Proving the ground-state spin of a ligand-bridged ring of four spin-1/2 ions, with an extra electron as the hopping varies

The cluster has eight orbitals and 13 electrons, with model parameters in eV:
- ions A, B, C and D: orbital d₁ at ε = −4; U = 6
- ligands L, M, P and Q: orbital p at ε = −4; U = 4
Each atom has Σ εᵢnᵢ + U Σ nᵢ↑nᵢ↓. The hopping −t Σσ (c†ᵢσ cⱼσ + h.c.) has t = 1.2 for A(d₁)–L(p), B(d₁)–L(p), B(d₁)–M(p), C(d₁)–M(p), C(d₁)–P(p), D(d₁)–P(p), D(d₁)–Q(p) and A(d₁)–Q(p).

Let H(λ) be this Hamiltonian with every hopping multiplied by λ. E(S) is the finite model's lowest energy with 13 electrons and total spin S. Which spin is lowest at each point of 0.4 ≤ λ ≤ 1?

Lower bounds are rounded down, intervals where the spin is proved are rounded inwards, and those that contain a crossing outwards. Percentages come from the printed intervals.

Values on a grid prove nothing in between, but each E is a minimum of functions linear in λ, and so is concave. It therefore lies above the chord through any two lower bounds, between their points, and below the straight line ⟨H(λ)⟩ of any one trial state, whose slope is that state's hopping energy per unit λ. The lower bounds below come from verified Cholesky factorizations (the numbers of multiplets are 168 for S = 1/2 and 56 for S = 3/2; 0.2 s in all), and the lines from the lowest state at each point, rounded upwards.

λ | E(1/2) ≥ | line above E(1/2) | E(3/2) ≥ | line above E(3/2)
0.4 | −30.7895 | −29.3666 − 3.5567λ | −30.8035 | −29.3761 − 3.5683λ
0.5 | −31.1720 | −29.1349 − 4.074λ | −31.1851 | −29.1651 − 4.0397λ
0.6 | −31.6006 | −28.9117 − 4.4813λ | −31.6075 | −28.9717 − 4.3928λ
0.65 | −31.8290 | −28.8052 − 4.6519λ | −31.8308 | −28.8829 − 4.5351λ
0.67 | −31.9227 | −28.7636 − 4.7148λ | −31.9221 | −28.8489 − 4.5866λ
0.7 | −32.0655 | −28.7025 − 4.8041λ | −32.0608 | −28.7994 − 4.6588λ
0.8 | −32.5593 | −28.5095 − 5.0621λ | −32.5372 | −28.648 − 4.8613λ
1 | −33.6120 | −28.1727 − 5.4392λ | −33.5396 | −28.3999 − 5.1395λ

The lines above E(1/2) from λ = 0.8 and 1 meet at λ ≈ 0.89313, at a height of −33.0306. The rival chord, under E(3/2), is at −33.0040 there and clears both ends too, so S = 1/2 on that whole interval. Between λ = 0.6 and 0.65, the chord under E(1/2) minus the line −28.9717 − 4.3928λ above E(3/2) goes from 0.00678 to −0.00198, which gives S = 3/2 from 0.6 up to 0.638. The points were chosen one at a time, each near the middle of a long stretch that was still open. Using every interval's chords and the lines from its two ends, they decide this much:

point added | proved | share of the range left open
0.4 and 1 | S = 3/2 on (0.4, 0.412); S = 1/2 on (0.918, 1) | 84%
0.6 | S = 3/2 on (0.4, 0.428) and (0.58, 0.61); S = 1/2 on (0.882, 1) | 71%
0.8 | S = 3/2 on (0.4, 0.428) and (0.58, 0.616); S = 1/2 on (0.747, 1) | 47%
0.5 | S = 3/2 on (0.4, 0.616); S = 1/2 on (0.747, 1) | 22%
0.7 | S = 3/2 on (0.4, 0.626); S = 1/2 on (0.684, 1) | 9.7%
0.65 | S = 3/2 on (0.4, 0.658); S = 1/2 on (0.678, 1) | 3.3%
0.67 | S = 3/2 on (0.4, 0.662); S = 1/2 on (0.668, 1) | 1.0%

The quartet and the doublet cross somewhere in 0.662 ≤ λ ≤ 0.668. At λ = 0.67 their lines' slopes are −4.5866 and −4.7148, so raising λ favours the doublet.